# Bounds from the two-particle reduced Hamiltonian: 8 electrons in 6 orbitals of dihydroxycarbene with its O1–C–O3–H5 dihedral at 30°

Dihydroxycarbene (CH₂O₂, SMILES O[C]O, with its heavy atoms numbered from the left), turned about its C–O3 bond so that the dihedral O1–C–O3–H5 is 30° (from 0°). Bond lengths in Å: C–O3 1.29. We keep 8 electrons in 6 localized RHF/cc-pVDZ orbitals, and freeze the other 16. Filled in the mean field: 1 = σ(C–O3), 2 = sp(O3), 3 = p(O3), 4 = sp(C). Empty: 5 = p(C), 6 = σ*(C–O3). Only the repulsion integrals that round to at least 30 millihartree in size are kept, and the mean field of the others is included in h.

H = Σ h_pq E_pq + ½ Σ (pq|rs) (E_pq E_rs − δ_qr E_ps), where E_pq = a†_p↑ a_q↑ + a†_p↓ a_q↓. It is defined by these rounded integrals, in units of 10 millihartree, with h_pq = h_qp and (pq|rs) = (qp|rs) = (rs|pq). Any others are zero.
h11 = −537, h22 = −473, h33 = −451, h44 = −320, h55 = −323, h66 = −364, h12 = −27, h14 = −13, h16 = 50, h24 = −4, h25 = 13, h26 = 15, h34 = 4, h35 = 31, h46 = −29, h56 = 3
(11|11) = 90, (11|22) = 61, (11|33) = 67, (11|44) = 43, (11|55) = 50, (11|66) = 73, (22|22) = 88, (22|33) = 68, (22|44) = 30, (22|55) = 37, (22|66) = 53, (33|33) = 72, (33|44) = 33, (33|55) = 40, (33|66) = 56, (44|44) = 64, (44|55) = 52, (44|66) = 49, (55|55) = 57, (55|66) = 53, (66|66) = 68
(12|12) = 4, (13|13) = 7, (16|16) = 17, (23|23) = 7, (26|26) = 3, (35|35) = 6, (36|36) = 3, (45|45) = 7, (46|46) = 4, (56|56) = 4
(11|16) = −10, (11|26) = −5, (11|35) = −5, (11|46) = 6, (22|12) = 4, (22|16) = −15, (22|25) = −6, (22|35) = −11, (22|46) = 4, (33|12) = 3, (33|16) = −14, (33|25) = −3, (33|35) = −11, (33|46) = 4, (44|16) = 8, (44|26) = −3, (44|35) = 6, (55|16) = 7, (55|26) = −3, (55|35) = 5, (66|26) = −4, (66|46) = 3
(13|23) = 4, (13|36) = −3, (13|56) = 3, (16|25) = 3, (16|35) = 7

Proved bounds are rounded outwards, and the gaps between them come from the printed numbers. Means, estimates and other approximate numbers below are rounded one at a time, so a list of them can miss its exact total in the last digit, and one that shows as zero may just be small. The bounds and gains that are used to compare choices come from unrounded coefficients, so a proof with rounded ones can differ from them. Choices that are combined are tuned again together, so their gains do not simply add.

The aim is to bound the lowest energy E of 8 electrons from below, with a proof that diagonalizes only a two-particle matrix.

## A trial state

H is small enough to diagonalize numerically, so we use the ground state and its energy to choose a short trial state, allowing up to nine configurations and 36 determinants in all. For an upper bound, mix these configurations, where |22↑2↓0⟩ means a†_1↑ a†_1↓ a†_2↑ a†_2↓ a†_3↑ a†_4↑ a†_4↓ a†_5↓ acting on the vacuum, and so on:
φ1 = |222200⟩
φ2 = |022202⟩
φ3 = |↑2↑2↓↓⟩ − |↑2↓2↑↓⟩ − |↓2↑2↓↑⟩ + |↓2↓2↑↑⟩
φ4 = |222020⟩
φ5 = |220220⟩
φ6 = |22↑2↓0⟩ − |22↓2↑0⟩
φ7 = |↑↑22↓↓⟩ − |↑↓22↑↓⟩ − |↓↑22↓↑⟩ + |↓↓22↑↑⟩
φ8 = |222002⟩
φ9 = |↑2022↓⟩ − |↓2022↑⟩
The determinant |222200⟩ has the energy −2·537 − 2·473 − 2·451 − 2·320 + 90 + 88 + 72 + 64 + 4·61 + 4·67 + 4·43 + 4·68 + 4·30 + 4·33 − 2·4 − 2·7 − 2·7 = −2076. By the Slater–Condon rules, the lower triangle of ⟨φi|H + 2076|φj⟩ is
φ1: 0
φ2: 17, 274
φ3: 28, 22, 836
φ4: 7, 0, 0, 59
φ5: 6, 0, 22, 0, 139
φ6: 0, 0, 82, 0, 32, 102
φ7: 12, 12, 0, 0, 0, 0, 878
φ8: 4, 0, 0, 4, 0, 0, 0, 174
φ9: 0, 0, 84, 0, 80, 28, 0, 0, 614
Take ψ = 100 φ1 − 6 φ2 − 3 φ3 − 11 φ4 − 5 φ5 + 4 φ6 − φ7 − 2 φ8 + φ9. Then ⟨ψ|H + 2076|ψ⟩ = −33334 and ⟨ψ|ψ⟩ = 10260, so E ≤ −2076 − 33334/10260 ≤ −2079.24.

## Putting every pair in the lowest pair state

Each of N particles belongs to N − 1 pairs, so H is the sum over all pairs of M/(N − 1), where M = h(1) + h(2) + (N − 1) v(1, 2) is Coleman's reduced Hamiltonian for two particles, and v is the repulsion. If M's lowest eigenvalue is m, then M − m is a sum of projectors on pair states, each of which contributes the square of an operator that removes a pair. There are N(N − 1)/2 pairs, so E ≥ N m/2.

Write s12 for the singlet pair state of orbitals 1 and 2, t12 for their triplets, and so on. The diagonal of M is 2 h_pp + (N − 1)(pp|pp) for s_pp, and h_pp + h_qq + (N − 1)((pp|qq) ± (pq|pq)) for s_pq and t_pq. All eigenvalues below include the off-diagonal elements too, and were bounded in exact arithmetic.

With N = 8 electrons, the diagonal is
s11 −444, s12 −555, s13 −470, s14 −556, s15 −510, s16 −271, s22 −330, s23 −399, s24 −583, s25 −537, s26 −445, s33 −398, s34 −540, s35 −452, s36 −402, s44 −192, s45 −230, s46 −313, s55 −247, s56 −288, s66 −252
t12 −611, t13 −568, t14 −556, t15 −510, t16 −509, t23 −497, t24 −583, t25 −537, t26 −487, t34 −540, t35 −536, t36 −444, t45 −328, t46 −369, t56 −344
Its lowest singlet and triplet eigenvalues are at least −626.97 and −639.52, so E ≥ −4·639.52 = −2558.08.

The same can be done with the 4 holes. The completely filled state has the energy −1561. Holes repel each other as electrons do, and their one-particle matrix is minus the Fock matrix of that state, h′_pq = −h_pq − Σ_r (2 (pq|rr) − (pr|rq)):
h′11 = −113, h′22 = −99, h′33 = −126, h′44 = −147, h′55 = −181, h′66 = −241, h′12 = 21, h′14 = 13, h′16 = −15, h′24 = 4, h′25 = −1, h′26 = 11, h′34 = −4, h′35 = −5, h′46 = −2, h′56 = −3

With N = 4 holes, the diagonal is
s11 44, s12 −17, s13 −17, s14 −131, s15 −144, s16 −84, s22 66, s23 0, s24 −156, s25 −169, s26 −172, s33 −36, s34 −174, s35 −169, s36 −190, s44 −102, s45 −151, s46 −229, s55 −191, s56 −251, s66 −278
t12 −41, t13 −59, t14 −131, t15 −144, t16 −186, t23 −42, t24 −156, t25 −169, t26 −190, t34 −174, t35 −205, t36 −208, t45 −193, t46 −253, t56 −275
Its lowest singlet and triplet eigenvalues are at least −291.09 and −277.98, so E ≥ −1561 − 2·291.09 = −2143.18.

Holes do better, so go on with holes. The bound is still about 63.9 below the upper bound.

## Limits on how the pairs can be distributed

From now on let s12 and t12 also stand for the mean numbers of hole pairs in those states, and n1 for the mean number of holes in orbital 1. Counting pairs gives 3 n1 = 2 s11 + Σ_q (s1q + t1q), over q ≠ 1. The bound lets all 6 pairs sit in one state, which fermions can't do. None of these quantities can be negative:
- 3 − Σ s, summed over all singlet states, which is half the excess of the total spin squared over its least value.
- 1 − n_p + s_pp, 2 − n_p − n_q + 2 s_pq and 6 − 3 n_p − 3 n_q + 2 t_pq, from squaring the operators that add a pair of holes (the D condition).
- n_p − 2 s_pp, n_p + s_pq − t_pq and 3 n_p − 3 s_pq − t_pq, from squaring the operators that flip a spin in p, or move a particle from p to q without or with a spin matrix (the G condition).
Subtracting any positive multiples of them from H only lowers it, and changes only the diagonal of M and a constant. Subtracting x s_pq or x t_pq lowers that element by 3x, and subtracting x n_p lowers each element by x for each of its particles in p.

Optimizing all 103 quantities together shows that they could raise the bound to about −2094.94 (computed, not proved), and we look for a short proof that comes close to that. We add a few quantities at a time, and stop when the rest would close little of the gap to the upper bound.

## Round 1

The bound so far would be reached by about these numbers of pairs, after sharing out any under 0.1 among the rest:
s11 = 0.11, s46 = 0.19, s66 = 5.7
They imply n ≈ (0.07, 0.00, 0.00, 0.06, 0.00, 3.86), against (0.01, 0.00, 0.01, 0.02, 1.96, 1.99) in ψ. That puts more than two holes in orbital 6. By itself a quantity can help only if it is negative for these numbers, and it can be used most heavily if it is nearly zero in ψ. Each table has a selection of the quantities not yet subtracted. Of those that are clearly negative, it has up to seven that are most negative compared with their effect on M, and any with Σ s. Of those that are clearly positive, it has the one that is smallest in ψ. The last column is what each quantity would add alone, with the best multiples (computed, not proved).

| quantity | for these numbers | in ψ | gain |
| --- | --- | --- | --- |
| 3 − Σ s | −3.00 | 0.00 | 13.1 |
| n4 − 2 s44 | 0.06 | 0.00 | 0.0 |
| n6 − 2 s66 | −7.54 | 0.00 | 20.6 |
| 6 − 3 n1 − 3 n6 + 2 t16 | −5.81 | 0.00 | 26.2 |
| 6 − 3 n2 − 3 n6 + 2 t26 | −5.59 | 0.04 | 25.7 |
| 6 − 3 n3 − 3 n6 + 2 t36 | −5.59 | 0.03 | 26.0 |
| 6 − 3 n4 − 3 n6 + 2 t46 | −5.78 | 0.03 | 25.7 |
| 6 − 3 n5 − 3 n6 + 2 t56 | −5.59 | 0.01 | 12.5 |

Optimizing these together, and leaving out those that add little, leads us to subtract
4.8(6 − 3 n1 − 3 n6 + 2 t16)

This leaves the constant 28.8 to pay, and the diagonal of M becomes
s11 72.8, s12 −2.6, s13 −2.6, s14 −116.6, s15 −129.6, s16 −55.2, s22 66, s23 0, s24 −156, s25 −169, s26 −157.6, s33 −36, s34 −174, s35 −169, s36 −175.6, s44 −102, s45 −151, s46 −214.6, s55 −191, s56 −236.6, s66 −249.2
t12 −26.6, t13 −44.6, t14 −116.6, t15 −129.6, t16 −186, t23 −42, t24 −156, t25 −169, t26 −175.6, t34 −174, t35 −205, t36 −193.6, t45 −193, t46 −238.6, t56 −260.6
Its lowest singlet and triplet eigenvalues are at least −263.53 and −263.6, so E ≥ −1561 − 2·263.6 − 28.8 = −2117.

## Round 2

The bound so far would be reached by about these numbers of pairs, after sharing out any under 0.1 among the rest:
t56 = 6
They imply n ≈ (0.00, 0.00, 0.00, 0.00, 2.00, 2.00).

| quantity | for these numbers | in ψ | gain |
| --- | --- | --- | --- |
| 3 − Σ s | 3.00 | 0.00 | 0.0 |
| 1 − n5 + s55 | −1.00 | 0.01 | 14.3 |
| 1 − n6 + s66 | −1.00 | 0.00 | 12.9 |
| 2 − n5 − n6 + 2 s56 | −2.00 | 0.00 | 7.5 |
| n5 + s56 − t56 | −4.00 | 0.01 | 15.0 |
| n6 + s56 − t56 | −4.00 | 0.03 | 14.9 |

Optimizing these together with the ones subtracted earlier, and leaving out those that add little, leads us to subtract, in all,
7(1 − n5 + s55) + 12.1(6 − 3 n1 − 3 n6 + 2 t16) + 3.8(n5 + s56 − t56)

This leaves the constant 79.6 to pay, and the diagonal of M becomes
s11 116.6, s12 19.3, s13 19.3, s14 −94.7, s15 −104.5, s16 −11.4, s22 66, s23 0, s24 −156, s25 −165.8, s26 −135.7, s33 −36, s34 −174, s35 −165.8, s36 −153.7, s44 −102, s45 −147.8, s46 −192.7, s55 −205.6, s56 −222.9, s66 −205.4
t12 −4.7, t13 −22.7, t14 −94.7, t15 −104.5, t16 −186, t23 −42, t24 −156, t25 −165.8, t26 −153.7, t34 −174, t35 −201.8, t36 −171.7, t45 −189.8, t46 −216.7, t56 −224.1
Its lowest singlet and triplet eigenvalues are at least −227.6 and −227.53, so E ≥ −1561 − 2·227.6 − 79.6 = −2095.8.

## Where the slack is

As we saw, all the quantities together give about −2094.94. They only change the diagonal of M. The full D, Q and G conditions, whose squares also mix different orbitals, would give about −2079.76 with the same limit on the spin (both computed, not proved).

The lower bound is at most 16.56 below the upper bound. Evaluating each nonnegative part in ψ shows where that slack lies.

| part | slack |
| --- | --- |
| 7(1 − n5 + s55) | 0.10 |
| 12.1(6 − 3 n1 − 3 n6 + 2 t16) | 0.03 |
| 3.8(n5 + s56 − t56) | 0.04 |
| the pairs above the lowest eigenvalue of M | 16.38 |
| rounding of the total and of the rows above | 0.01 |

## Result

So −2095.80 ≤ E ≤ −2079.24 is proved for this Hamiltonian. The window is 16.56 wide (about 166 millihartree). Diagonalizing in floating point gives E ≈ −2079.61, which isn't part of the proof.

# The same method for 8 electrons in 6 orbitals of dihydroxycarbene with its O1–C–O3–H5 dihedral at 120°

Dihydroxycarbene (CH₂O₂, SMILES O[C]O, with its heavy atoms numbered from the left), turned about its C–O3 bond so that the dihedral O1–C–O3–H5 is 120° (from 0°). Bond lengths in Å: C–O3 1.29. We keep 8 electrons in 6 localized RHF/cc-pVDZ orbitals, and freeze the other 16. Filled in the mean field: 1 = σ(C–O3), 2 = sp(O3), 3 = p(O3), 4 = sp(C). Empty: 5 = p(C), 6 = σ*(C–O3). Only the repulsion integrals that round to at least 30 millihartree in size are kept, and the mean field of the others is included in h.

H = Σ h_pq E_pq + ½ Σ (pq|rs) (E_pq E_rs − δ_qr E_ps), where E_pq = a†_p↑ a_q↑ + a†_p↓ a_q↓. It is defined by these rounded integrals, in units of 10 millihartree, with h_pq = h_qp and (pq|rs) = (qp|rs) = (rs|pq). Any others are zero.
h11 = −535, h22 = −469, h33 = −451, h44 = −316, h55 = −319, h66 = −363, h12 = −28, h14 = −12, h16 = 50, h24 = 3, h25 = 21, h26 = 16, h34 = 7, h35 = −12, h46 = −30, h56 = 2
(11|11) = 90, (11|22) = 61, (11|33) = 67, (11|44) = 43, (11|55) = 50, (11|66) = 73, (22|22) = 85, (22|33) = 69, (22|44) = 29, (22|55) = 37, (22|66) = 53, (33|33) = 74, (33|44) = 32, (33|55) = 38, (33|66) = 56, (44|44) = 65, (44|55) = 52, (44|66) = 49, (55|55) = 57, (55|66) = 53, (66|66) = 69
(12|12) = 4, (13|13) = 7, (16|16) = 17, (23|23) = 8, (25|25) = 3, (26|26) = 3, (36|36) = 3, (45|45) = 7, (46|46) = 4, (56|56) = 4
(11|16) = −10, (11|25) = −3, (11|26) = −4, (11|46) = 6, (22|12) = 4, (22|16) = −15, (22|25) = −11, (22|35) = 6, (22|46) = 4, (33|12) = 3, (33|16) = −15, (33|25) = −6, (33|35) = 6, (33|46) = 5, (44|16) = 8, (44|25) = 4, (44|26) = −4, (44|35) = −3, (55|16) = 7, (55|25) = 3, (55|26) = −3, (55|35) = −3, (66|26) = −4, (66|46) = 3
(13|23) = 4, (13|36) = −3, (16|25) = 5, (16|35) = −4

The aim is to bound the lowest energy E of 8 electrons from below, with a proof that diagonalizes only a two-particle matrix.

## A trial state

H is small enough to diagonalize numerically, so we use the ground state and its energy to choose a short trial state, allowing up to nine configurations and 36 determinants in all. For an upper bound, mix these configurations, where |↑2220↓⟩ means a†_1↑ a†_2↑ a†_2↓ a†_3↑ a†_3↓ a†_4↑ a†_4↓ a†_6↓ acting on the vacuum, and so on:
φ1 = |222200⟩
φ2 = |022202⟩
φ3 = |222020⟩
φ4 = |↑↑22↓↓⟩ − |↑↓22↑↓⟩ − |↓↑22↓↑⟩ + |↓↓22↑↑⟩
φ5 = |↑2↑2↓↓⟩ − |↑2↓2↑↓⟩ − |↓2↑2↓↑⟩ + |↓2↓2↑↑⟩
φ6 = |222002⟩
φ7 = |↑2220↓⟩ − |↓2220↑⟩
φ8 = |220202⟩
φ9 = |202220⟩
The determinant |222200⟩ has the energy −2·535 − 2·469 − 2·451 − 2·316 + 90 + 85 + 74 + 65 + 4·61 + 4·67 + 4·43 + 4·69 + 4·29 + 4·32 − 2·4 − 2·7 − 2·8 = −2062. By the Slater–Condon rules, the lower triangle of ⟨φi|H + 2062|φj⟩ is
φ1: 0
φ2: 17, 273
φ3: 7, 0, 64
φ4: 20, 20, 0, 910
φ5: −16, −16, 0, 0, 800
φ6: 4, 0, 4, 0, 0, 176
φ7: −2, 18, 0, 12, 0, 0, 294
φ8: 3, 7, 0, 0, 0, 0, 6, 181
φ9: 3, 0, 0, 20, 0, 0, 0, 0, 206
Take ψ = 50 φ1 − 3 φ2 − 5 φ3 − φ4 + φ5 − φ6 + φ7 − φ8 − φ9. Then ⟨ψ|H + 2062|ψ⟩ = −6582 and ⟨ψ|ψ⟩ = 2547, so E ≤ −2062 − 6582/2547 ≤ −2064.58.

## Putting every pair in the lowest pair state

All eigenvalues below include the off-diagonal elements too, and were bounded in exact arithmetic.

With N = 8 electrons, the diagonal is
s11 −440, s12 −549, s13 −468, s14 −550, s15 −504, s16 −268, s22 −343, s23 −381, s24 −582, s25 −508, s26 −440, s33 −384, s34 −543, s35 −504, s36 −401, s44 −177, s45 −222, s46 −308, s55 −239, s56 −283, s66 −243
t12 −605, t13 −566, t14 −550, t15 −504, t16 −506, t23 −493, t24 −582, t25 −550, t26 −482, t34 −543, t35 −504, t36 −443, t45 −320, t46 −364, t56 −339
Its lowest singlet and triplet eigenvalues are at least −619.16 and −637.32, so E ≥ −4·637.32 = −2549.28.

The same can be done with the 4 holes. The completely filled state has the energy −1538. Holes repel each other as electrons do, and their one-particle matrix is minus the Fock matrix of that state, h′_pq = −h_pq − Σ_r (2 (pq|rr) − (pr|rq)):
h′11 = −115, h′22 = −96, h′33 = −129, h′44 = −148, h′55 = −184, h′66 = −243, h′12 = 22, h′14 = 12, h′16 = −13, h′24 = −3, h′25 = −3, h′26 = 10, h′34 = −7, h′35 = 3, h′46 = −3, h′56 = −2

With N = 4 holes, the diagonal is
s11 40, s12 −16, s13 −22, s14 −134, s15 −149, s16 −88, s22 63, s23 6, s24 −157, s25 −160, s26 −171, s33 −36, s34 −181, s35 −199, s36 −195, s44 −101, s45 −155, s46 −232, s55 −197, s56 −256, s66 −279
t12 −40, t13 −64, t14 −134, t15 −149, t16 −190, t23 −42, t24 −157, t25 −178, t26 −189, t34 −181, t35 −199, t36 −213, t45 −197, t46 −256, t56 −280
Its lowest singlet and triplet eigenvalues are at least −291.44 and −282.4, so E ≥ −1538 − 2·291.44 = −2120.88.

Holes do better, so go on with holes. The bound is still about 56.3 below the upper bound.

## Limits on how the pairs can be distributed

From now on let s12 and t12 also stand for the mean numbers of hole pairs in those states, and n1 for the mean number of holes in orbital 1. Counting pairs gives 3 n1 = 2 s11 + Σ_q (s1q + t1q), over q ≠ 1. None of these quantities can be negative:
- 3 − Σ s, summed over all singlet states, which is half the excess of the total spin squared over its least value.
- 1 − n_p + s_pp, 2 − n_p − n_q + 2 s_pq and 6 − 3 n_p − 3 n_q + 2 t_pq, from squaring the operators that add a pair of holes (the D condition).
- n_p − 2 s_pp, n_p + s_pq − t_pq and 3 n_p − 3 s_pq − t_pq, from squaring the operators that flip a spin in p, or move a particle from p to q without or with a spin matrix (the G condition).
Subtracting x s_pq or x t_pq lowers that element by 3x, and subtracting x n_p lowers each element by x for each of its particles in p.

Optimizing all 103 quantities together shows that they could raise the bound to about −2078.76 (computed, not proved), and we look for a short proof that comes close to that.

## Round 1

The bound so far would be reached by about these numbers of pairs, after sharing out any under 0.1 among the rest:
s11 = 0.12, s46 = 0.15, s66 = 5.73
They imply n ≈ (0.08, 0.00, 0.00, 0.05, 0.00, 3.87), against (0.01, 0.00, 0.00, 0.02, 1.98, 1.99) in ψ. That puts more than two holes in orbital 6. The last column is what each quantity would add alone, with the best multiples (computed, not proved).

| quantity | for these numbers | in ψ | gain |
| --- | --- | --- | --- |
| 3 − Σ s | −3.00 | 0.00 | 9.0 |
| n4 − 2 s44 | 0.05 | 0.00 | 0.0 |
| n6 − 2 s66 | −7.59 | 0.00 | 14.2 |
| 6 − 3 n1 − 3 n6 + 2 t16 | −5.85 | 0.00 | 18.0 |
| 6 − 3 n2 − 3 n6 + 2 t26 | −5.61 | 0.04 | 17.8 |
| 6 − 3 n3 − 3 n6 + 2 t36 | −5.61 | 0.03 | 17.8 |
| 6 − 3 n4 − 3 n6 + 2 t46 | −5.76 | 0.04 | 17.8 |
| 6 − 3 n5 − 3 n6 + 2 t56 | −5.61 | 0.00 | 8.7 |

Optimizing these together, and leaving out those that add little, leads us to subtract
3.3(6 − 3 n1 − 3 n6 + 2 t16)

This leaves the constant 19.8 to pay, and the diagonal of M becomes
s11 59.8, s12 −6.1, s13 −12.1, s14 −124.1, s15 −139.1, s16 −68.2, s22 63, s23 6, s24 −157, s25 −160, s26 −161.1, s33 −36, s34 −181, s35 −199, s36 −185.1, s44 −101, s45 −155, s46 −222.1, s55 −197, s56 −246.1, s66 −259.2
t12 −30.1, t13 −54.1, t14 −124.1, t15 −139.1, t16 −190, t23 −42, t24 −157, t25 −178, t26 −179.1, t34 −181, t35 −199, t36 −203.1, t45 −197, t46 −246.1, t56 −270.1
Its lowest singlet and triplet eigenvalues are at least −272.38 and −272.53, so E ≥ −1538 − 2·272.53 − 19.8 = −2102.86.

## Round 2

The bound so far would be reached by about these numbers of pairs, after sharing out any under 0.1 among the rest:
t56 = 6
They imply n ≈ (0.00, 0.00, 0.00, 0.00, 2.00, 2.00).

| quantity | for these numbers | in ψ | gain |
| --- | --- | --- | --- |
| 3 − Σ s | 3.00 | 0.00 | 0.0 |
| 1 − n5 + s55 | −1.00 | 0.01 | 15.9 |
| 1 − n6 + s66 | −1.00 | 0.00 | 14.5 |
| 2 − n5 − n6 + 2 s56 | −2.00 | 0.00 | 7.7 |
| n5 + s56 − t56 | −4.00 | 0.01 | 15.3 |
| n6 + s56 − t56 | −4.00 | 0.02 | 15.3 |

Optimizing these together with the ones subtracted earlier, and leaving out those that add little, leads us to subtract, in all,
9.2(1 − n5 + s55) + 11.3(6 − 3 n1 − 3 n6 + 2 t16) + 4(n5 + s56 − t56)

This leaves the constant 77 to pay, and the diagonal of M becomes
s11 107.8, s12 17.9, s13 11.9, s14 −100.1, s15 −109.9, s16 −20.2, s22 63, s23 6, s24 −157, s25 −154.8, s26 −137.1, s33 −36, s34 −181, s35 −193.8, s36 −161.1, s44 −101, s45 −149.8, s46 −198.1, s55 −214.2, s56 −228.9, s66 −211.2
t12 −6.1, t13 −30.1, t14 −100.1, t15 −109.9, t16 −190, t23 −42, t24 −157, t25 −172.8, t26 −155.1, t34 −181, t35 −193.8, t36 −179.1, t45 −191.8, t46 −222.1, t56 −228.9
Its lowest singlet and triplet eigenvalues are at least −232.18 and −232.22, so E ≥ −1538 − 2·232.22 − 77 = −2079.44.

## Where the slack is

As we saw, all the quantities together give about −2078.76. They only change the diagonal of M. The full D, Q and G conditions, whose squares also mix different orbitals, would give about −2065.00 with the same limit on the spin (both computed, not proved).

The lower bound is at most 14.86 below the upper bound.

| part | slack |
| --- | --- |
| 9.2(1 − n5 + s55) | 0.09 |
| 11.3(6 − 3 n1 − 3 n6 + 2 t16) | 0.05 |
| 4(n5 + s56 − t56) | 0.04 |
| the pairs above the lowest eigenvalue of M | 14.66 |
| rounding of the total and of the rows above | 0.02 |

## Result

So −2079.44 ≤ E ≤ −2064.58 is proved for this Hamiltonian. The window is 14.86 wide (about 149 millihartree). Diagonalizing in floating point gives E ≈ −2064.87, which isn't part of the proof.

# The same method for 8 electrons in 6 orbitals of dihydroxycarbene with its O1–C–O3–H5 dihedral at 150°

Dihydroxycarbene (CH₂O₂, SMILES O[C]O, with its heavy atoms numbered from the left), turned about its C–O3 bond so that the dihedral O1–C–O3–H5 is 150° (from 0°). Bond lengths in Å: C–O3 1.29. We keep 8 electrons in 6 localized RHF/cc-pVDZ orbitals, and freeze the other 16. Filled in the mean field: 1 = σ(C–O3), 2 = sp(O3), 3 = p(O3), 4 = sp(C). Empty: 5 = p(C), 6 = σ*(C–O3). Only the repulsion integrals that round to at least 30 millihartree in size are kept, and the mean field of the others is included in h.

H = Σ h_pq E_pq + ½ Σ (pq|rs) (E_pq E_rs − δ_qr E_ps), where E_pq = a†_p↑ a_q↑ + a†_p↓ a_q↓. It is defined by these rounded integrals, in units of 10 millihartree, with h_pq = h_qp and (pq|rs) = (qp|rs) = (rs|pq). Any others are zero.
h11 = −536, h22 = −467, h33 = −449, h44 = −317, h55 = −322, h66 = −363, h12 = −22, h14 = −12, h16 = 50, h24 = 5, h25 = 14, h26 = 15, h34 = 5, h35 = −30, h46 = −30, h56 = 1
(11|11) = 90, (11|22) = 61, (11|33) = 67, (11|44) = 43, (11|55) = 50, (11|66) = 73, (22|22) = 87, (22|33) = 68, (22|44) = 28, (22|55) = 37, (22|66) = 53, (33|33) = 72, (33|44) = 32, (33|55) = 40, (33|66) = 56, (44|44) = 65, (44|55) = 52, (44|66) = 49, (55|55) = 57, (55|66) = 53, (66|66) = 69
(12|12) = 4, (13|13) = 7, (16|16) = 17, (23|23) = 7, (26|26) = 3, (35|35) = 5, (36|36) = 3, (45|45) = 7, (46|46) = 4, (56|56) = 4
(11|16) = −10, (11|26) = −4, (11|35) = 4, (11|46) = 6, (22|12) = 4, (22|16) = −15, (22|25) = −7, (22|35) = 11, (22|46) = 4, (33|16) = −14, (33|25) = −4, (33|35) = 10, (33|46) = 5, (44|16) = 8, (44|26) = −4, (44|35) = −5, (55|16) = 7, (55|26) = −3, (55|35) = −4, (66|26) = −4, (66|46) = 3
(13|23) = 4, (13|36) = −3, (13|56) = −3, (16|25) = 3, (16|35) = −7

The aim is to bound the lowest energy E of 8 electrons from below, with a proof that diagonalizes only a two-particle matrix.

## A trial state

H is small enough to diagonalize numerically, so we use the ground state and its energy to choose a short trial state, allowing up to nine configurations and 36 determinants in all. For an upper bound, mix these configurations, where |22↑2↓0⟩ means a†_1↑ a†_1↓ a†_2↑ a†_2↓ a†_3↑ a†_4↑ a†_4↓ a†_5↓ acting on the vacuum, and so on:
φ1 = |222200⟩
φ2 = |022202⟩
φ3 = |↑2↑2↓↓⟩ − |↑2↓2↑↓⟩ − |↓2↑2↓↑⟩ + |↓2↓2↑↑⟩
φ4 = |222020⟩
φ5 = |↑↑22↓↓⟩ − |↑↓22↑↓⟩ − |↓↑22↓↑⟩ + |↓↓22↑↑⟩
φ6 = |220220⟩
φ7 = |22↑2↓0⟩ − |22↓2↑0⟩
φ8 = |2↑22↓0⟩ − |2↓22↑0⟩
φ9 = |222002⟩
The determinant |222200⟩ has the energy −2·536 − 2·467 − 2·449 − 2·317 + 90 + 87 + 72 + 65 + 4·61 + 4·67 + 4·43 + 4·68 + 4·28 + 4·32 − 2·4 − 2·7 − 2·7 = −2064. By the Slater–Condon rules, the lower triangle of ⟨φi|H + 2064|φj⟩ is
φ1: 0
φ2: 17, 275
φ3: −28, −22, 836
φ4: 7, 0, 0, 68
φ5: 12, 12, 0, 0, 882
φ6: 5, 0, −22, 0, 0, 141
φ7: 0, 0, 82, 0, 0, −28, 102
φ8: −2, 0, 0, 0, 92, 0, 0, 128
φ9: 4, 0, 0, 4, 0, 0, 0, 0, 182
Take ψ = 100 φ1 − 6 φ2 + 3 φ3 − 10 φ4 − 2 φ5 − 4 φ6 − 4 φ7 + 3 φ8 − 2 φ9. Then ⟨ψ|H + 2064|ψ⟩ = −31480 and ⟨ψ|ψ⟩ = 10258, so E ≤ −2064 − 31480/10258 ≤ −2067.06.

## Putting every pair in the lowest pair state

All eigenvalues below include the off-diagonal elements too, and were bounded in exact arithmetic.

With N = 8 electrons, the diagonal is
s11 −442, s12 −548, s13 −467, s14 −552, s15 −508, s16 −269, s22 −325, s23 −391, s24 −588, s25 −530, s26 −438, s33 −394, s34 −542, s35 −456, s36 −399, s44 −179, s45 −226, s46 −309, s55 −245, s56 −286, s66 −243
t12 −604, t13 −565, t14 −552, t15 −508, t16 −507, t23 −489, t24 −588, t25 −530, t26 −480, t34 −542, t35 −526, t36 −441, t45 −324, t46 −365, t56 −342
Its lowest singlet and triplet eigenvalues are at least −613.97 and −634.65, so E ≥ −4·634.65 = −2538.6.

The same can be done with the 4 holes. The completely filled state has the energy −1542. Holes repel each other as electrons do, and their one-particle matrix is minus the Fock matrix of that state, h′_pq = −h_pq − Σ_r (2 (pq|rr) − (pr|rq)):
h′11 = −114, h′22 = −100, h′33 = −127, h′44 = −145, h′55 = −183, h′66 = −243, h′12 = 22, h′14 = 12, h′16 = −15, h′24 = −5, h′25 = 1, h′26 = 11, h′34 = −5, h′35 = 4, h′46 = −3, h′56 = −1

With N = 4 holes, the diagonal is
s11 42, s12 −19, s13 −19, s14 −130, s15 −147, s16 −87, s22 61, s23 −2, s24 −161, s25 −172, s26 −175, s33 −38, s34 −176, s35 −175, s36 −193, s44 −95, s45 −151, s46 −229, s55 −195, s56 −255, s66 −279
t12 −43, t13 −61, t14 −130, t15 −147, t16 −189, t23 −44, t24 −161, t25 −172, t26 −193, t34 −176, t35 −205, t36 −211, t45 −193, t46 −253, t56 −279
Its lowest singlet and triplet eigenvalues are at least −291.35 and −282.05, so E ≥ −1542 − 2·291.35 = −2124.7.

Holes do better, so go on with holes. The bound is still about 57.6 below the upper bound.

## Limits on how the pairs can be distributed

From now on let s12 and t12 also stand for the mean numbers of hole pairs in those states, and n1 for the mean number of holes in orbital 1. Counting pairs gives 3 n1 = 2 s11 + Σ_q (s1q + t1q), over q ≠ 1. None of these quantities can be negative:
- 3 − Σ s, summed over all singlet states, which is half the excess of the total spin squared over its least value.
- 1 − n_p + s_pp, 2 − n_p − n_q + 2 s_pq and 6 − 3 n_p − 3 n_q + 2 t_pq, from squaring the operators that add a pair of holes (the D condition).
- n_p − 2 s_pp, n_p + s_pq − t_pq and 3 n_p − 3 s_pq − t_pq, from squaring the operators that flip a spin in p, or move a particle from p to q without or with a spin matrix (the G condition).
Subtracting x s_pq or x t_pq lowers that element by 3x, and subtracting x n_p lowers each element by x for each of its particles in p.

Optimizing all 103 quantities together shows that they could raise the bound to about −2081.82 (computed, not proved), and we look for a short proof that comes close to that.

## Round 1

The bound so far would be reached by about these numbers of pairs, after sharing out any under 0.1 among the rest:
s11 = 0.12, s46 = 0.14, s66 = 5.74
They imply n ≈ (0.08, 0.00, 0.00, 0.05, 0.00, 3.87), against (0.01, 0.00, 0.01, 0.02, 1.97, 1.99) in ψ. That puts more than two holes in orbital 6. The last column is what each quantity would add alone, with the best multiples (computed, not proved).

| quantity | for these numbers | in ψ | gain |
| --- | --- | --- | --- |
| 3 − Σ s | −3.00 | 0.00 | 9.3 |
| n4 − 2 s44 | 0.05 | 0.00 | 0.0 |
| n6 − 2 s66 | −7.61 | 0.01 | 14.7 |
| 6 − 3 n1 − 3 n6 + 2 t16 | −5.86 | 0.00 | 18.6 |
| 6 − 3 n2 − 3 n6 + 2 t26 | −5.62 | 0.04 | 18.2 |
| 6 − 3 n3 − 3 n6 + 2 t36 | −5.62 | 0.03 | 18.4 |
| 6 − 3 n4 − 3 n6 + 2 t46 | −5.76 | 0.04 | 18.3 |
| 6 − 3 n5 − 3 n6 + 2 t56 | −5.62 | 0.01 | 9.0 |

Optimizing these together, and leaving out those that add little, leads us to subtract
3.4(6 − 3 n1 − 3 n6 + 2 t16)

This leaves the constant 20.4 to pay, and the diagonal of M becomes
s11 62.4, s12 −8.8, s13 −8.8, s14 −119.8, s15 −136.8, s16 −66.6, s22 61, s23 −2, s24 −161, s25 −172, s26 −164.8, s33 −38, s34 −176, s35 −175, s36 −182.8, s44 −95, s45 −151, s46 −218.8, s55 −195, s56 −244.8, s66 −258.6
t12 −32.8, t13 −50.8, t14 −119.8, t15 −136.8, t16 −189, t23 −44, t24 −161, t25 −172, t26 −182.8, t34 −176, t35 −205, t36 −200.8, t45 −193, t46 −242.8, t56 −268.8
Its lowest singlet and triplet eigenvalues are at least −271.63 and −271.87, so E ≥ −1542 − 2·271.87 − 20.4 = −2106.14.

## Round 2

The bound so far would be reached by about these numbers of pairs, after sharing out any under 0.1 among the rest:
t56 = 6
They imply n ≈ (0.00, 0.00, 0.00, 0.00, 2.00, 2.00).

| quantity | for these numbers | in ψ | gain |
| --- | --- | --- | --- |
| 3 − Σ s | 3.00 | 0.00 | 0.0 |
| 1 − n5 + s55 | −1.00 | 0.01 | 15.9 |
| 1 − n6 + s66 | −1.00 | 0.00 | 15.1 |
| 2 − n5 − n6 + 2 s56 | −2.00 | 0.00 | 7.8 |
| n5 + s56 − t56 | −4.00 | 0.01 | 15.7 |
| n6 + s56 − t56 | −4.00 | 0.03 | 15.6 |

Optimizing these together with the ones subtracted earlier, and leaving out those that add little, leads us to subtract, in all,
9.1(1 − n5 + s55) + 11.3(6 − 3 n1 − 3 n6 + 2 t16) + 4.1(n5 + s56 − t56)

This leaves the constant 76.9 to pay, and the diagonal of M becomes
s11 109.8, s12 14.9, s13 14.9, s14 −96.1, s15 −108.1, s16 −19.2, s22 61, s23 −2, s24 −161, s25 −167, s26 −141.1, s33 −38, s34 −176, s35 −170, s36 −159.1, s44 −95, s45 −146, s46 −195.1, s55 −212.3, s56 −228.4, s66 −211.2
t12 −9.1, t13 −27.1, t14 −96.1, t15 −108.1, t16 −189, t23 −44, t24 −161, t25 −167, t26 −159.1, t34 −176, t35 −200, t36 −177.1, t45 −188, t46 −219.1, t56 −227.8
Its lowest singlet and triplet eigenvalues are at least −231.69 and −231.72, so E ≥ −1542 − 2·231.72 − 76.9 = −2082.34.

## Where the slack is

As we saw, all the quantities together give about −2081.82. They only change the diagonal of M. The full D, Q and G conditions, whose squares also mix different orbitals, would give about −2067.56 with the same limit on the spin (both computed, not proved).

The lower bound is at most 15.28 below the upper bound.

| part | slack |
| --- | --- |
| 9.1(1 − n5 + s55) | 0.10 |
| 11.3(6 − 3 n1 − 3 n6 + 2 t16) | 0.03 |
| 4.1(n5 + s56 − t56) | 0.04 |
| the pairs above the lowest eigenvalue of M | 15.10 |
| rounding of the total and of the rows above | 0.01 |

## Result

So −2082.34 ≤ E ≤ −2067.06 is proved for this Hamiltonian. The window is 15.28 wide (about 153 millihartree). Diagonalizing in floating point gives E ≈ −2067.42, which isn't part of the proof.